Raising a lower bound with cutting planes, one fixed square at a time: one C–C π bond and one C–O σ bond of vinyl acetate with its C2–O3 bond stretched to 2.90 Å

Vinyl acetate (C₄H₆O₂, SMILES C=COC(C)=O, with its heavy atoms numbered from the left), with its C2–O3 bond stretched from 1.38 to 2.90 Å. Bond lengths in Å: C1–C2 1.32. We keep 4 electrons in 4 atom-centred combinations of RHF/6-31G orbitals, and freeze the other 42. They are 1 = p(C2→O3), 2 = p(O3→C2), 3 = pz(C1), 4 = pz(C2).

Let a_p and b_p remove an up and a down electron from orbital p, and E_pq = a_p†a_q + b_p†b_q. Then H = Σ h_pq E_pq + ½ Σ (pq|rs) (E_pq E_rs − δ_qr E_ps) is defined by these rounded integrals, with h_pq = h_qp and (pq|rs) = (qp|rs) = (rs|pq). Any others are set to zero. That can drop small repulsion integrals, apart from their mean field, which we add to h. With that and the rounding, this H is only a model of the active space. Energies are in millihartree.
h11 = −1344, h22 = −1395, h33 = −1114, h44 = −1313, h12 = −56, h34 = −142
(11|11) = 604, (11|22) = 233, (11|33) = 319, (11|44) = 543, (22|22) = 741, (22|33) = 148, (22|44) = 197, (33|33) = 620, (33|44) = 330, (44|44) = 626
(12|12) = 4, (13|13) = 2, (14|14) = 35, (34|34) = 5
(11|12) = −14, (11|34) = −11, (22|12) = −5, (33|12) = −9, (33|34) = −10, (44|12) = −15, (44|34) = −10
(13|14) = −2

E₀ is the lowest energy of this finite-basis H for 4 electrons with total spin 0. ⟨H⟩ is linear in the moments γ_pq = ⟨E_pq⟩ and Γ(pq|rs) = ⟨E_pq E_rs⟩ − δ_qr γ_ps, the spin-free one- and two-electron reduced density matrices (RDMs). As H is real, we can take the state to be real, with γ_pq = γ_qp and Γ(pq|rs) = Γ(rs|pq) = Γ(qp|sr). Minimizing ⟨H⟩ over all values of the moments that meet a chosen set of necessary conditions is a semidefinite program, and gives a lower bound (the variational 2-RDM method, or bootstrap).

Our operators are the excitations E_pq, the triplet excitations M_pq = √6 b_p†a_q, the singlet pairs S_pq = b_q a_p + b_p a_q, the triplet pairs T_pq = √6 a_q a_p, the hole pairs S† and T†, and c_p = √2 a_p and c†. The square roots only clear fractions. Averaging a state over all directions of its spin leaves γ and Γ unchanged, so we always do so, for trial states too. Then γ and Γ determine the averages of our operators' products. Normal ordering gives
⟨E_pq†E_rs⟩ = δ_pr γ_qs + Γ(qp|rs)
⟨M_pq†M_rs⟩ = 3δ_pr γ_qs − Γ(qp|rs) − 2Γ(qs|rp)
⟨S_pq†S_rs⟩ = Γ(pr|qs) + Γ(ps|qr)
⟨T_pq†T_rs⟩ = Γ(pr|qs) − Γ(ps|qr)
For holes, add 2δ_pq w_rs + 2δ_rs w_pq − δ_ps w_rq − δ_rq w_ps to each Γ(pq|rs), where w = δ − γ.

The N-representability conditions that we impose are:
- Sum rules, two for the number of electrons and one for the total spin: R = Σ γ_pp − 4, R_pq = Σ_r Γ(pq|rr) − 3γ_pq and V_pq = Σ_r Γ(pr|rq) are zero.
- Box bounds: 0 ≤ γ_pp ≤ 2, 0 ≤ Γ(pp|qq) ≤ 4, and any other γ is within ±1 and Γ within ±2.
- ⟨A†A⟩ ≥ 0 for each single operator A above.
- The square O†O has ⟨O†O⟩ ≥ 0 for every real combination O of the operators in a chosen basis, so that their moment matrix ⟨A†B⟩ is positive semidefinite. It has a block for each type of operator, and the constant 1 counts as type E. Complete blocks give the P (S, T), Q (S†, T†) and G (E, M) conditions.

This H is small enough to diagonalize, so we do that first. To make a trial state, we take the main kets of the exact lowest state, and optimize and round their amplitudes. This trial state, which we don't normalize, gives an upper bound. In its kets, pq creates the singlet pair a_p†b_q† + a_q†b_p†, and pp creates a_p†b_p†.
ψ = 50|22 34⟩ + 38|22 44⟩ + 35|12 34⟩ + 27|22 33⟩ + 23|12 33⟩ + 21|12 44⟩ + 6|11 34⟩ + 4|11 33⟩ + 3|11 44⟩ + 3|14 23⟩
Its energy is U ≈ −3760.324. The orbitals hold 0.48, 1.52, 0.96 and 1.04 electrons. By the gap we mean U minus the lower bound, and by a gain or loss a rise or fall of the lower bound. We also solve with complete blocks beforehand, and use that bound and E₀ to judge our progress and decide when to stop.

We start with these operators in the basis:
Complete blocks: S, T
The bound is then −3883.9.

Instead of enlarging the basis, we now add cutting planes: single conditions ⟨O†O⟩ ≥ 0, in which O has up to 4 terms with fixed coefficients. The most violated cut on a few operators is the lowest eigenvector of their moment matrix at the minimizer. We also try 1 − θ times that matrix plus θ times the trial state's, which favours an O that nearly annihilates ψ. The eigenvectors are scaled and rounded to integers.

If the square averages to −v at the minimizer and to s in ψ, then moving the minimizer a fraction v/(v + s) of the way to ψ satisfies the cut. So its gain has the ceiling gap × v/(v + s). At each step we search all the operators, in the basis or not, for small sets that give a violated cut, and shortlist up to ten by cheap estimates that use ψ. We make their cuts for θ = 0, 0.5, 0.8 and 0.95, and discard any that the minimizer satisfies. We try the rest by solving again, and keep the best. Those that we show or work through are picked afterwards: the winner, and a random sample that favours cuts from the same set. Choices are made before rounding, and ties or very near ties are broken arbitrarily. Gains, losses and computed bounds follow from the rounded gaps, so a very small gain or loss shows as zero. Moments, matrix entries, weights and other diagnostics are each rounded from unrounded values, so they can disagree in the last digits, or show as zero when small. Numbers are computed in floating point unless they are called proved. Proved bounds are rounded outwards, and the windows between them come from the printed numbers. By the minimizer we mean the optimal moments, taken near their analytic centre if they aren't unique.

The dual solution is a certificate: it writes ⟨H⟩ as the bound plus nonnegative terms, such as weighted squares. A term's slack is its value in ψ, so the slacks add up to the gap and show where the bound, or ψ, falls short. In a tight certificate, an operator's square can therefore have a large weight only if the operator nearly annihilates ψ. A certificate's split into squares isn't unique, so squares that we quote in different places can come from different splits.

Step 1. The gap is 123.6. We try 15 cuts, and show 6.
Slack in each block or other part of the certificate, leaving out any that rounds to zero: single operators 39, S 45, T 40.
Terms with most slack, taking at most one from each block: the square of T23 − 0.57 T13 − 0.24 T14 + 0.03 T24 with weight 34 has 32; the square of S22 − 0.31 S11 − 0.14 S12 + 0.14 S44 + … with weight 14 has 22; the square of M31 with weight 29 has 19.
The minimizer has Γ(11|33) = 1.66 (0.50 in ψ) and Γ(12|33) = 1.29 (0.75 in ψ; coefficient −18 in ⟨H⟩, counting every term with this moment). For A = M13 and B = M23,
⟨A†A⟩ = 3γ33 − 2Γ(11|33) − Γ(13|31) = 0.18
⟨A†B⟩ = −2Γ(12|33) − Γ(13|32) = −2.40, ⟨B†B⟩ = 3γ33 − 2Γ(22|33) − Γ(23|32) = 1.09
In ψ, these entries are 2.09; −1.161, 0.79.
θ | O | ⟨O†O⟩ | in ψ | ceiling | gain
0 | A + B | −3.5 | 0.56 | 107 | 34.2
0.8 | 3B + 2A | −18 | 1.5 | 114 | 26.1
0 | E12 + E22 − E33 − E43 | −4.9 | 1.0 | 103 | 43.8
0.5 | M31 + M32 + M41 + M42 | −13 | 0.9 | 116 | 35.9
0 | S33† + S34† | −2.4 | 0.14 | 117 | 36.4
0 | 2 S33† + 2 S34† + S44† | −14 | <0.1 | 124 | 43.9
We keep the square of 2 S33† + 2 S34† + S44†. The operator S34† + S33† puts an electron into the bonding combination of pz(C2) and pz(C1), φ4 + φ3 (where φ_p is orbital p), which already holds 1.91 electrons. So its square averages to only 0.14 in ψ, against 1.4 for S34† alone.

Step 2. The gap is 79.7. We try 20 cuts, and show 6.
Terms with most slack: the square of T23 − 0.6 T13 + 0.32 T14 − 0.21 T24 with weight 28 has 26; the square of S22 − 0.41 S12 − 0.38 S11 + 0.23 S44 + … with weight 16 has 16.
The minimizer has Γ(22|22) = 0.32 (1.05 in ψ). For A = S22† and B = S11†,
⟨A†A⟩ = 4 − 4γ22 + 2Γ(22|22) = 0
⟨A†B⟩ = 2Γ(12|12) = 0.429, ⟨B†B⟩ = 4 − 4γ11 + 2Γ(11|11) = 0.93
In ψ, these entries are 0.0283; 0.2395, 2.09.
θ | O | ⟨O†O⟩ | in ψ | ceiling | gain
0 | 3A − B | −1.6 | 0.91 | 51 | 8.7
0.5 | 4A − B | −2.5 | 0.63 | 64 | 11.0
0.8 | 6A − B | −4.2 | 0.23 | 76 | 13.6
0.95 | 8A − B | −5.9 | 0.07 | 79 | 13.2
0.8 | 2 E24 + E14 + E31 | −4.3 | 0.46 | 72 | 4.6
0.95 | M24 − M31 | −3.6 | 1.3 | 59 | 3.1
We keep the square of 6 S22† − S11†. To see why S22† and S11† go together, note that S22†|11 34⟩ = S11†|22 34⟩. These kets have amplitudes 6 and 50 in ψ, so they cancel in S22† − 0.12 S11†. Its square averages to 0.00088 in ψ, against 0.028 for S22† alone.

Step 3. The gap is 66.1. We try 14 cuts, and show 6.
Slack by part: single operators 1, S 30, cuts 1, T 34.
The minimizer has Γ(22|44) = 1.87 (1.61 in ψ) and Γ(22|22) = 0.62 (1.05 in ψ). For A = E22, B = E44 and C = E21,
⟨A†A⟩ = γ22 + Γ(22|22) = 1.93
⟨A†B⟩ = Γ(22|44) = 1.87, ⟨B†B⟩ = γ44 + Γ(44|44) = 1.24
⟨A†C⟩ = γ12 + Γ(12|22) = 1.39, ⟨B†C⟩ = Γ(12|44) = 0.59, ⟨C†C⟩ = γ11 + Γ(12|21) = 1.38
In ψ, these entries are 2.56; 1.61, 1.38; 1.47, 0.80, 0.95.
θ | O | ⟨O†O⟩ | in ψ | ceiling | gain
0 | 2A − 2B − C | −4.1 | 1.2 | 51 | 19.0
0.8 | 3C − 3A + 2B | −5.6 | 0.93 | 57 | 5.3
0 | 2 E11 − 2 E33 + E21 | −3.9 | 1.2 | 51 | 13.0
0 | 3 E11 + 3 E44 − 2 E22 − 2 E33 | −15 | 13 | 35 | 18.0
0.95 | 3 E44 − 2 E22 | −3.6 | 3.4 | 34 | 6.5
0.5 | 3 M23 − 3 M41 + 2 M14 − 2 M32 | −40 | 5.0 | 59 | 0.3
We keep the square of 2 E22 − 2 E44 − E21. The operator E21 − 0.5 E22 takes an electron from the antibonding combination of p(C2→O3) and p(O3→C2), φ1 − 0.5φ2, which holds only 0.07 electrons. So its square averages to only 0.12 in ψ, against 1.0 for E21 alone.

Step 4. The gap is 47.1. We try 18 cuts, and show 6.
Terms with most slack: the square of E22 − E44 − 0.5 E21 with weight 30 has 9; the square of T14 − 0.36 T13 − 0.21 T23 + … with weight 34 has 7.
The minimizer has Γ(11|22) = 0.89 (0.47 in ψ) and Γ(12|22) = 0.43 (0.69 in ψ; coefficient −10 in ⟨H⟩). For A = M21 and B = M22,
⟨A†A⟩ = 3γ11 − 2Γ(11|22) − Γ(12|21) = 0
⟨A†B⟩ = 3γ12 − 3Γ(12|22) = 0.919, ⟨B†B⟩ = 3γ22 − 3Γ(22|22) = 2.37
In ψ, these entries are 0.046; 0.243, 1.41.
θ | O | ⟨O†O⟩ | in ψ | ceiling | gain
0 | 3A − B | −3.1 | 0.37 | 42 | 7.4
0.8 | 4A − B | −5.0 | 0.20 | 45 | 9.8
0.95 | 5A − B | −6.8 | 0.13 | 46 | 9.2
0.5 | 2 M24 − 2 M31 + M14 − M41 | −20 | 1.2 | 44 | 1.9
0 | 3 M34 + 2 M44 | −7.3 | 0.16 | 46 | 7.1
0.5 | 3 S33† + 2 S11† + 2 S12† + 2 S34† | −27 | 1.1 | 45 | 3.3
We keep the square of 4 M21 − M22. Note that M21|11 34⟩ = M22|12 34⟩. These kets have amplitudes 6 and 35 in ψ, so they cancel in M21 − 0.17 M22. Its square averages to 0.0043 in ψ, against 0.046 for M21 alone.

Step 5. The gap is 37.3. We try 15 cuts, and show 6.
The minimizer has Γ(13|14) = −0.35 (0.00 in ψ; coefficient −4 in ⟨H⟩) and γ33 = 1.03 (0.96 in ψ). For A = S33†, B = S34† and C = S11†,
⟨A†A⟩ = 4 − 4γ33 + 2Γ(33|33) = 0.36
⟨A†B⟩ = −2γ34 + 2Γ(33|34) = −0.974, ⟨B†B⟩ = 2 − γ33 − γ44 + Γ(33|44) + Γ(34|43) = 1.43
⟨A†C⟩ = 2Γ(13|13) = −0.40, ⟨B†C⟩ = 2Γ(13|14) = −0.69, ⟨C†C⟩ = 4 − 4γ11 + 2Γ(11|11) = 1.47
In ψ, these entries are 0.6805; −0.969, 1.3931; 0, 0, 2.09.
θ | O | ⟨O†O⟩ | in ψ | ceiling | gain
0 | 3A + 2B + C | −6.4 | 2.2 | 27.8 | 6.3
0.5 | 4A + 3B + C | −11 | 2.3 | 31 | 7.2
0.8 | 9A + 6B + C | −39 | 2.7 | 35 | 6.9
0.95 | 10A + 7B | −30 | 0.7 | 36 | 4.0
0.5 | 3 M23 + 2 M13 − 2 M31 − 2 M41 | −26 | 2.0 | 35 | 1.1
0 | S11† + S12† + S33† + S34† | −4.0 | 0.38 | 34 | 1.8
We keep the square of 4 S33† + 3 S34† + S11†. The operator S33† + S34† puts an electron into the bonding combination of pz(C1) and pz(C2), φ3 + φ4, which already holds 1.91 electrons. So its square averages to only 0.14 in ψ, against 0.68 for S33† alone.

Step 6. The gap is 30.1. We try 14 cuts, and show 3.
Terms with most slack: the square of E22 − E44 − 0.5 E21 with weight 47 has 14; the square of T14 − 0.39 T24 − 0.16 T13 + … with weight 34 has 3.4.
The minimizer has Γ(22|22) = 0.87 (1.05 in ψ). For A = S22† and B = S12†,
⟨A†A⟩ = 4 − 4γ22 + 2Γ(22|22) = 0
⟨A†B⟩ = −2γ12 + 2Γ(12|22) = −0.1626, ⟨B†B⟩ = 2 − γ11 − γ22 + Γ(11|22) + Γ(12|21) = 1.12
In ψ, these entries are 0.02827; −0.1623, 0.937.
θ | O | ⟨O†O⟩ | in ψ | ceiling | gain
0 | 6A + B | −0.83 | 0.007 | 30 | 1.4
0.5 | 5 E11 + 4 E21 − 4 E33 − 2 E43 | −7.2 | 0.79 | 27.1 | 0.5
0.5 | 9 S22† − S11† | −0.85 | 0.068 | 27.9 | 0.2
We keep the square of 6 S22† + S12†. Note that S22†|11 34⟩ = −S12†|12 34⟩. These kets have amplitudes 6 and 35 in ψ, so they cancel in S22† + 0.17 S12†. Its square averages to 0.00015 in ψ, against 0.028 for S22† alone.

Step 7. The gap is 28.68. We try 16 cuts, and show 4.
Slack by part: single operators 1.6, cuts 16.3, S 6.4, T 4.4.
The minimizer has Γ(11|22) = 0.56 (0.47 in ψ) and Γ(12|21) = 0.56 (0.47 in ψ; coefficient 4 in ⟨H⟩). For A = M21 and B = M22,
⟨A†A⟩ = 3γ11 − 2Γ(11|22) − Γ(12|21) = 0
⟨A†B⟩ = 3γ12 − 3Γ(12|22) = 0.207, ⟨B†B⟩ = 3γ22 − 3Γ(22|22) = 1.657
In ψ, these entries are 0.04634; 0.2435, 1.41.
θ | O | ⟨O†O⟩ | in ψ | ceiling | gain
0 | 7A − B | −1.2 | 0.27 | 23.4 | 2.00
0.5 | 6A − B | −0.83 | 0.16 | 24.0 | 1.68
0 | 5 E22 − 4 E21 − 3 E44 − 2 E11 | −4.7 | 3.3 | 16.8 | 6.54
0.95 | 7 M34 + 5 M44 | −13 | 0.9 | 26.8 | 0.32
We keep the square of 5 E22 − 4 E21 − 3 E44 − 2 E11. The operator E22 − 1.9 E21 takes an electron from the antibonding combination of p(O3→C2) and p(C2→O3), φ2 − 1.9φ1, which holds only 0.07 electrons. So its square averages to only 0.40 in ψ, against 2.6 for E22 alone.

Step 8. The gap is 22.14. We try 12 cuts, and show 6.
Terms with most slack: the square of E22 − 0.8 E21 − 0.6 E44 − 0.4 E11 with weight 52 has 7; the square of T14 − 0.39 T24 − 0.13 T13 + … with weight 38 has 4.1; the square of S23 − 0.77 S24 − 0.77 S14 + 0.51 S13 with weight 20 has 3.9.
The minimizer has Γ(33|44) = 0.76 (0.70 in ψ) and Γ(34|43) = 0.76 (0.69 in ψ; coefficient 5 in ⟨H⟩). For A = M43 and B = M34,
⟨A†A⟩ = 3γ33 − 2Γ(33|44) − Γ(34|43) = 0.57
⟨A†B⟩ = −3Γ(34|34) = −0.776, ⟨B†B⟩ = 3γ44 − 2Γ(33|44) − Γ(34|43) = 0.886
In ψ, these entries are 0.792; −0.876, 1.025.
θ | O | ⟨O†O⟩ | in ψ | ceiling | gain
0 | 4A + 3B | −1.5 | 0.87 | 14.0 | 1.32
0.5 | 5A + 4B | −2.6 | 1.2 | 15.1 | 1.67
0.8 | 6A + 5B | −3.9 | 1.6 | 15.7 | 1.77
0 | 2 M24 − 2 M32 − 2 M42 + M14 | −29 | 2.1 | 20.6 | 0.10
0 | 2 M43 − M44 | −0.56 | 0.17 | 17.0 | 1.18
0.8 | 5 S23† + 2 S13† | −1.8 | 0.83 | 15.2 | 0.85
We keep the square of 6 M43 + 5 M34. Note that M43|22 33⟩ = −M34|22 44⟩. These kets have amplitudes 27 and 38 in ψ, so they cancel in M43 + 0.71 M34. Its square averages to 0.065 in ψ, against 0.79 for M43 alone.

Step 9. The gap is 20.37. We try 15 cuts, and show 6.
The minimizer has Γ(14|23) = −0.59 (0.00 in ψ; coefficient 0 in ⟨H⟩) and Γ(23|23) = −0.44 (0.00 in ψ; coefficient 0 in ⟨H⟩). For A = E23, B = E41 and C = E32,
⟨A†A⟩ = γ33 + Γ(23|32) = 0.24
⟨A†B⟩ = Γ(14|23) = −0.59, ⟨B†B⟩ = γ11 + Γ(14|41) = 0.26
⟨A†C⟩ = Γ(23|23) = −0.44, ⟨B†C⟩ = Γ(14|32) = −0.44, ⟨C†C⟩ = γ22 + Γ(23|32) = 0.77
In ψ, these entries are 0.207; 0, 0.207; 0, −0.363, 0.76.
θ | O | ⟨O†O⟩ | in ψ | ceiling | gain
0 | 2A + 2B + C | −5.5 | 1.0 | 17.2 | 0.63
0.8 | 2B + A + C | −3.0 | 0.34 | 18.3 | 0.71
0.95 | 4B + 2C + A | −6.0 | 0.75 | 18.1 | 0.70
0 | M14 + M24 − M32 − M42 | −12 | 1.2 | 18.5 | 0.63
0 | M24 − M31 | −2.6 | 1.3 | 13.6 | 0.71
0.5 | 3 S22† + 3 S44† + 2 S34† + S12† | −46 | 0.3 | 20.2 | 0.62
We keep the square of 2 E41 + E23 + E32. Note that E41|12 33⟩ = −E32|22 34⟩. These kets have amplitudes 23 and 50 in ψ, so they cancel in E41 + 0.46 E32. Its square averages to 0.034 in ψ, against 0.21 for E41 alone.

Step 10. The gap is 19.66. We try 13 cuts, and show 6.
The minimizer has Γ(22|44) = 1.68 (1.61 in ψ) and Γ(44|44) = 0.30 (0.34 in ψ). For A = E44, B = E22 and C = E43,
⟨A†A⟩ = γ44 + Γ(44|44) = 1.325
⟨A†B⟩ = Γ(22|44) = 1.676, ⟨B†B⟩ = γ22 + Γ(22|22) = 2.32
⟨A†C⟩ = γ34 + Γ(34|44) = 1.363, ⟨B†C⟩ = Γ(22|34) = 1.29, ⟨C†C⟩ = γ33 + Γ(34|43) = 1.70
In ψ, these entries are 1.379; 1.607, 2.56; 1.394, 1.377, 1.656.
θ | O | ⟨O†O⟩ | in ψ | ceiling | gain
0 | 8A − 4B − 3C | −4.5 | 7.4 | 7.4 | 0.62
0.5 | 8A − 4C − 3B | −3.8 | 4.5 | 9.0 | 0.76
0.95 | 9A − 5C − 3B | −3.8 | 5.2 | 8.3 | 0.56
0.8 | 9 E44 − 5 E22 − 4 E43 + 2 E34 | −11 | 4.5 | 14.0 | 1.58
0.5 | 2 M24 − 2 M31 + M14 + M32 | −5.9 | 0.84 | 17.2 | 0.38
0.5 | 4 M24 − 3 M31 − 3 M41 + 2 M14 | −26 | 2.8 | 17.7 | 0.51
We keep the square of 9 E44 − 5 E22 − 4 E43 + 2 E34. The operator E43 − E44 takes an electron from the antibonding combination of pz(C1) and pz(C2), φ3 − φ4, which holds only 0.09 electrons. So its square averages to only 0.25 in ψ, against 1.7 for E43 alone.

Step 11. The gap is 18.08. We try 13 cuts, and show 5.
Slack by part: single operators 0.2, cuts 9.9, S 4.4, T 3.6.
The minimizer has γ44 = 0.98 (1.04 in ψ) and Γ(14|42) = −0.48 (−0.43 in ψ; coefficient 0 in ⟨H⟩). For A = E24 and B = E14,
⟨A†A⟩ = γ44 + Γ(24|42) = 0.2623
⟨A†B⟩ = Γ(14|42) = −0.4846, ⟨B†B⟩ = γ44 + Γ(14|41) = 0.685
In ψ, these entries are 0.2812; −0.4277, 0.7615.
θ | O | ⟨O†O⟩ | in ψ | ceiling | gain
0 | 3A + 2B | −0.71 | 0.44 | 11.2 | 1.08
0.8 | 5A + 3B | −1.8 | 1.1 | 11.2 | 1.47
0.5 | 6 M21 + M11 − M43 | −3.4 | 0.47 | 15.9 | 1.45
0.5 | 4 M24 − 4 M31 − 3 M41 + 2 M14 | −15 | 3.5 | 14.7 | 0.17
0.8 | 6 M21 − M22 | −0.75 | 0.16 | 14.9 | 0.64
We keep the square of 5 E24 + 3 E14.

Steps 12 to 22, showing only what we keep:
step | gap | θ | O | ⟨O†O⟩ | in ψ | ceiling | gain
12 | 16.61 | 0 | 3 M34 − 2 M33 | −0.70 | 0.16 | 13.5 | 1.31
13 | 15.30 | 0.5 | 2 M24 − 2 M31 + M14 − M42 | −9.0 | 1.4 | 13.2 | 0.44
14 | 14.86 | 0.8 | 7 M11 − 7 M43 − 5 M12 − 4 M33 | −19 | 1.4 | 13.8 | 0.42
15 | 14.44 | 0 | 4 M34 + 3 M44 − 2 M11 − 2 M22 | −3.1 | 0.53 | 12.3 | 0.38
16 | 14.06 | 0 | 6 E21 − 5 E22 + 2 E11 + 2 E44 | −2.0 | 0.82 | 10.0 | 0.33
17 | 13.73 | 0 | S22† − S33† + S44† | −0.36 | 0.066 | 11.6 | 0.24
18 | 13.49 | 0 | 4 E24 + 3 E14 + 3 E31 − 2 E32 | −1.9 | 1.5 | 7.5 | 0.20
19 | 13.29 | 0.8 | 2 S22† + 2 S33† + 2 S34† + S44† | −1.2 | 0.12 | 12.1 | 0.09
20 | 13.20 | 0.8 | 6 M21 − 3 M43 − 2 M34 − M22 | −5.4 | 0.75 | 11.6 | 0.10
21 | 13.10 | 0.5 | 8 M22 + 7 M43 + 6 M12 − 4 M44 | −10 | 2.4 | 10.6 | 0.23
22 | 12.87 | 0.5 | 20 M34 + 13 M44 − M12 | −10 | 8.3 | 7.0 | 0.28

With 22 cuts, the bound is −3772.91 and the gap is 12.59. We stop here to keep the program small. These are the cuts' weights in the final certificate, and what each is now worth:
step | gain when added | weight now | loss if removed now
1 | 43.9 | 5.2 | 3.82
2 | 13.6 | 0 | 0.00
3 | 19.0 | 0 | 0.00
4 | 9.8 | 0 | 0.00
5 | 7.2 | 0 | 0.00
6 | 1.4 | 4.0 | 3.63
7 | 6.54 | 0.81 | 2.19
8 | 1.77 | 0 | 0.00
9 | 0.71 | 0 | 0.00
10 | 1.58 | 0.86 | 5.85
11 | 1.47 | 0.31 | 0.04
12 | 1.31 | 2.9 | 0.55
13 | 0.44 | 0 | 0.00
14 | 0.42 | 0.0071 | 0.02
15 | 0.38 | 0 | 0.00
16 | 0.33 | 0.53 | 0.85
17 | 0.24 | 0.92 | 0.24
18 | 0.20 | 0.32 | 0.31
19 | 0.09 | 0.13 | 0.15
20 | 0.10 | 0.13 | 0.33
21 | 0.23 | 0.074 | 0.43
22 | 0.28 | 0.035 | 0.28
Putting the cuts' terms into the basis instead (30 more operators), so that the solver can choose the coefficients, leaves a gap of 7.53.

Completing every block, which gives all of P, Q and G, would leave a gap of 2.347. Adding the T1 and T2 conditions as well, ⟨O†O + OO†⟩ ≥ 0 for every cubic O, would leave 0.321.

For a proof in whole numbers, we take the conditions that we chose, and leave out operators or split blocks wherever that loses little. We then search for whole numbers near their sum-of-squares certificate for 40⟨H⟩, by lattice reduction and simulated annealing, having found nothing good enough for 2⟨H⟩, 4⟨H⟩, 10⟨H⟩ or 20⟨H⟩. Each Gram matrix Z below is given by its lower triangle. It is positive semidefinite, since in Gaussian elimination every pivot is positive, and so Σ Z_AB ⟨A†B⟩ ≥ 0.

S33: 3500
S11: 20 1630
S34: −1919 −94 1154
S44: −231 350 −69 425
S12: 0 −365 −36 0 167
S22: −20 40 28 −10 −58 32
Pivots: 3500, 1630, 98, 10, 13, 0.28

S14: 2478
S24: −740 267
S13: −535 189 149
S23: −249 18 7 103
Pivots: 2478, 46, 15, 0.91

T34: 496
T12: −108 422
Pivots: 496, 398

T14: 256
T24: −229 216
T23: 83 −87 54
T13: 70 −63 10 33
Pivots: 256, 11, 13, 0.05

Single squares, with |O|² = O†O: 32|5 E22 − 4 E21 − 3 E44 − 2 E11|² + 36|9 E44 − 5 E22 − 4 E43 + 2 E34|² + 18|6 E21 − 5 E22 + 2 E11 + 2 E44|² + 12|4 E24 + 3 E14 + 3 E31 − 2 E32|² + 52|3 M34 − 2 M33|² + 7|6 M21 − 3 M43 − 2 M34 − M22|² + 5|8 M22 + 7 M43 + 6 M12 − 4 M44|² + 2|20 M34 + 13 M44 − M12|² + 239|2 S33† + 2 S34† + S44†|² + 166|6 S22† + S12†|² + 5|2 S22† + 2 S33† + 2 S34† + S44†|²
Sum rules: −29946 R + 8624 R11 − 754 R12 + 1809 R22 + 3954 R33 + 50 R34 + 9828 R44 − 262 V11 + 150 V12 − 215 V22 + 118 V33 + 1050 V34 − 668 V44
Subtract the averages of all these from 40⟨H⟩. For example, these coefficients of 40⟨H⟩ split as follows:
γ12: −4480 = −6740 (single squares) + 2262 (sum rules) − 2 (remainder)
γ34: −11360 = −11160 (single squares) − 150 (sum rules) − 50 (remainder)
Γ(11|34): −880 = −1070 (S) + 140 (T) + 50 (sum rules)
Γ(12|22): −400 = 436 (single squares) − 232 (S) − 604 (sum rules)
Γ(12|33): −720 = 14 (S) + 20 (T) − 754 (sum rules)
Γ(12|44): −1200 = 1492 (single squares) − 1480 (S) − 458 (T) − 754 (sum rules)
Γ(14|41): 1400 = 108 (single squares) + 2478 (S) − 256 (T) − 930 (sum rules)
Γ(33|34): −800 = 5776 (single squares) − 7676 (S) + 1100 (sum rules)
Γ(34|44): −800 = −1624 (single squares) − 276 (S) + 1100 (sum rules)
The remainder is −150932 − 2γ12 − 2γ22 + 4γ33 − 50γ34 + 258Γ(11|11) + 6Γ(11|44) + Γ(22|22) − 2Γ(22|34), which by the box bounds is at least −150992.
So E₀ ≥ −150992/40. The computed bound was −3772.91, so this shorter proof gives up 1.89.

With the trial state, we have proved −3774.80 ≤ E₀ ≤ −3760.32, a window of 14.48. Our earlier diagonalization gave E₀ ≈ −3760.58, so the lower bound is off by 14.22 and the upper by 0.26.